Two atoms in a one-dimensional trap with a point barrier

Atoms A and B of masses 1 and 1 move on a continuous line, each in a harmonic trap with ħ = ω = 1, at whose centre sits a fixed point barrier C. Pairs repel by gδ(x − x′), with g(AB) = 2, g(AC) = 0.5 and g(BC) = 3. E is the third level of even parity.

Bounds are rounded outwards (lower ones down, upper ones up); a tiny safety margin can shift even round values. Gaps come from the printed numbers.

In mass-scaled coordinates this is a plane oscillator, where a pair of reduced mass μ makes a δ line of strength γ = g√μ: 2√(1/2) = 1.4142 for AB, 0.5√1 = 0.50000 for AC and 3√1 = 3.0000 for BC. Each ordering fills a wedge of angle φ, with cos²φ = (1/2) × 1/1² = 1/2 (45.00°) for BAC, cos²φ = (1/2) × 1/1² = 1/2 (45.00°) for ABC and φ = 90° for ACB. Free levels are 1, 3, 3, 3, 5, 5, 5, 5, …, and hard cores on all three pairs give 1 + 180°/45.00° in ABC, so 3 ≤ E ≤ 5.

In the free states with (2, 0), (1, 1) and (0, 2) quanta along and across AB, √π V = 1.4142 × [[1, 0, 0], [0, 0, 0], [0, 0, 1/2]] + 0.50000 × [[3/8, 0.1768, 3/8], [0.1768, 3/4, 0.1768], [3/8, 0.1768, 3/8]] + 3.0000 × [[3/8, −0.1768, 3/8], [−0.1768, 3/4, −0.1768], [3/8, −0.1768, 3/8]] ≈ [[2.727, −0.442, 1.313], [−0.442, 2.625, −0.442], [1.313, −0.442, 2.020]], with eigenvalues 1.009, 2.352 and 4.011, so first order estimates 3 + 2.352/√π = 4.327.

Weinstein weakens each line by letting it act on only n Hermite modes. With G their free resolvent, each negative eigenvalue of 1/γ + G(ε) is a level lifted above ε. Take ε = 3.22 and the mode exp(−x²/2), which leaves 2.72 for the motion across. On one line G = Γ(−1.11)/2Γ(−0.61) = −1.18156. Between lines √π G = Σⱼ C(2j, j) 4⁻ʲ cos²ʲφ/(2j + 1 − ε):
AB and AC: −1/2.22 − (1/4)/0.22 + (3/32)/1.78 + (5/128)/3.78 + (35/2048)/5.78 + …, so the whole series gives G = −0.85716
AB and BC: −1/2.22 − (1/4)/0.22 + (3/32)/1.78 + (5/128)/3.78 + (35/2048)/5.78 + …, so G = −0.85716
AC and BC: −1/2.22, so G = −0.25414.
On AB, AC and BC, 1/γ + G = [[0.70711 − 1.18156, −0.85716, −0.85716], [−0.85716, 2.00000 − 1.18156, −0.25414], [−0.85716, −0.25414, 0.33333 − 1.18156]], with eigenvalues −1.76, −0.0038 and 1.26. Of four free levels under 3.22, two can stay, so E ≥ 3.22. At 3.27, [[−0.227, −0.732, −0.732], [−0.732, 1.066, −0.249], [−0.732, −0.249, −0.600]] lifts one of four, too few.

Rayleigh–Ritz with polynomials in each wedge's polar coordinates gives upper bounds. Gaps are relative to the shift from 3, about 0.889.
n | trial functions | lower | upper | gap | time
1 | hard cores | 3.22 | 5.00 | 200% | 0.12 s
2 | 19 | 3.873 | 3.943 | 7.9% | 0.14 s
4 | 61 | 3.88819 | 3.88915 | 0.11% | 0.16 s
8 | 127 | 3.88890 | 3.88913 | 0.026% | 0.23 s
16 | 271 | 3.889060 | 3.889127 | 0.0075% | 0.48 s
32 | 433 | 3.889104 | 3.889127 | 0.0026% | 1.2 s
So 3.889104 ≤ E ≤ 3.889127. Eight modes give 3.791 without AB (whose trial ⟨V⟩ is 0.113), 3.753 without AC (whose trial ⟨V⟩ is 0.107) and 3.406 without BC (whose trial ⟨V⟩ is 0.335).

The same methods enclose the other low levels of this symmetry.
level | free | bounds (lower at n = 8) | all cores hard
lowest | 1 | [2.20609, 2.20698] | 1 + 180°/90.00° ≈ 3.000 in ACB
second | 3 | [3.447219, 3.447280] | 1 + 180°/45.00° ≈ 5.000 in BAC
fourth | 3 | [4.1142, 4.1164] | 3 + 180°/90.00° ≈ 5.000 in ACB
fifth | 5 | [5.000000, 5.000001] | 1 + 360°/90.00° ≈ 5.000 in ACB
sixth | 5 | [5.39691, 5.39706] | 3 + 180°/45.00° ≈ 7.000 in BAC

Scaling all couplings:
g(AB), g(AC), g(BC) | lower at n = 16 | upper
0.2, 0.05, 0.3 | 3.1276691 | 3.1276701
1, 0.25, 1.5 | 3.541926 | 3.541961
4, 1, 6 | 4.275229 | 4.275282
20, 5, 30 | 4.8252364 | 4.8252371